Chiral Rabi model with a Stark term: second level of a sector

A doublet (σz = ±1, σ₊ = σ₋† = |↑⟩⟨↓|) couples to untruncated oscillators a and b. In units of a's quantum,
H = a†a + b†b + 2.5σz − 0.1σz a†a + (aσ₊ + a†σ₋) + (b†σ₊ + bσ₋).
Enclose the second-lowest eigenvalue E among the states that H connects to |0,0,↓⟩ (no quanta in a, none in b).

Bounds are rounded outwards (lower ones down, upper ones up). Gaps and percentage errors come from the printed numbers.

aσ₊ annihilates |0,0,↓⟩, and b†σ₊ and a†σ₋ alternately generate |0,0,↓⟩, |0,1,↑⟩, |1,1,↓⟩, |1,2,↑⟩, |2,2,↓⟩, …. In this chain d(n) = ⟨n|H|n⟩ and β(n) = ⟨n−1|H|n⟩², counting sites from 0.
|j,j,↓⟩: d(2j) = j + j − 2.5 + 0.1j = 2.1j − 2.5, β(2j) = j.
|j,j+1,↑⟩: d(2j+1) = j + (j+1) + 2.5 − 0.1j = 1.9j + 3.5, β(2j+1) = j+1.
Thus d = −2.5, 3.5, −0.4, 5.4, 1.7, 7.3, 3.8, 9.2, … and β = 0, 1, 1, 2, 2, 3, 3, 4, ….

For any weight q > 0, a link can lower the energy by at most qψ(n)² + (β/q)ψ(n−1)², by a completed square. So H ≥ diag R, with R(n) = d(n) − q(n) − β(n+1)/q(n+1) and q(0) = 0. For the tail, q(2j) = j and q(2j+1) = 1.6(j+1) give
R(2j) = 2.1j − 2.5 − j − 0.625 = 1.1j − 3.125,
R(2j+1) = 1.9j + 3.5 − 1.6(j+1) − 1 = 0.3j + 0.9.
Beyond site 6, R(n) ≥ R(8) = 1.275 ≥ x = −0.962, so there the pivots of H − x, eliminated inwards by p(n) = d(n) − x − β(n+1)/p(n+1), are at least q(n). From q(7) = 6.4, rounding down:
p(6): 4.762 − 4/6.4 → 4.137
p(5): 8.262 − 3/4.137 → 7.536
p(4): 2.662 − 3/7.536 → 2.263
p(3): 6.362 − 2/2.263 → 5.478
p(2): 0.562 − 2/5.478 → 0.196
p(1): 4.462 − 1/0.196 → −0.641
p(0): −1.538 + 1/0.641 → 0.022
With one negative pivot, Sylvester's law of inertia allows at most one level below x, so E ≥ −0.962.

Cutting the chain after site 6 can only raise each level (Ritz). At x = −0.96, rounding up:
p(6): 4.76 → 4.76
p(5): 8.26 − 3/4.76 → 7.63
p(4): 2.66 − 3/7.63 → 2.267
p(3): 6.36 − 2/2.267 → 5.478
p(2): 0.56 − 2/5.478 → 0.195
p(1): 4.46 − 1/0.195 → −0.668
p(0): −1.54 + 1/0.668 → −0.042
Two are negative, so E < −0.96.

Likewise, with more digits and enough sites to converge, for levels 1 to 3:
level | uncoupled | lower | upper
1 | −2.5 | −2.6761 | −2.6760
2 | −0.4 | −0.9608 | −0.9607
3 | 1.7 | 0.7949 | 0.7950
Levels 1 and 2 stay at least 1.71 apart.

Levels 1 to 3 have the mean spacing D ≈ 1.74. Each row is a separate certificate, whose pivots keep more digits than the worked ones.
last site kept | lower (pivots) | upper (chain cut there) | gap/D | time
1 | −2.03 (tail) | 3.67 | 3.3 | 3 ms
2 | −1.21 | −0.61 | 0.34 | 4 ms
4 | −0.967 | −0.953 | 0.0080 | 4 ms
5 | −0.9612 | −0.9600 | 6.9e-4 | 4 ms
7 | −0.9608030 | −0.9607948 | 4.7e-6 | 7 ms
9 | −0.960799641 | −0.960799609 | 1.8e-8 | 3 ms
(tail): set by the least R further out.

The uncertified eigenvector's largest weights are 87.1% on |1,1,↓⟩, 5.8% on |1,2,↑⟩ and 3.3% on |0,1,↑⟩, with ⟨a†a⟩ ≈ 0.977, ⟨b†b⟩ ≈ 1.07 and ⟨σz⟩ ≈ −0.815. Second-order perturbation theory about site 2 gives −0.4 − 1/3.9 − 2/5.8 ≈ −1.001, which is too low by 2.3% of D.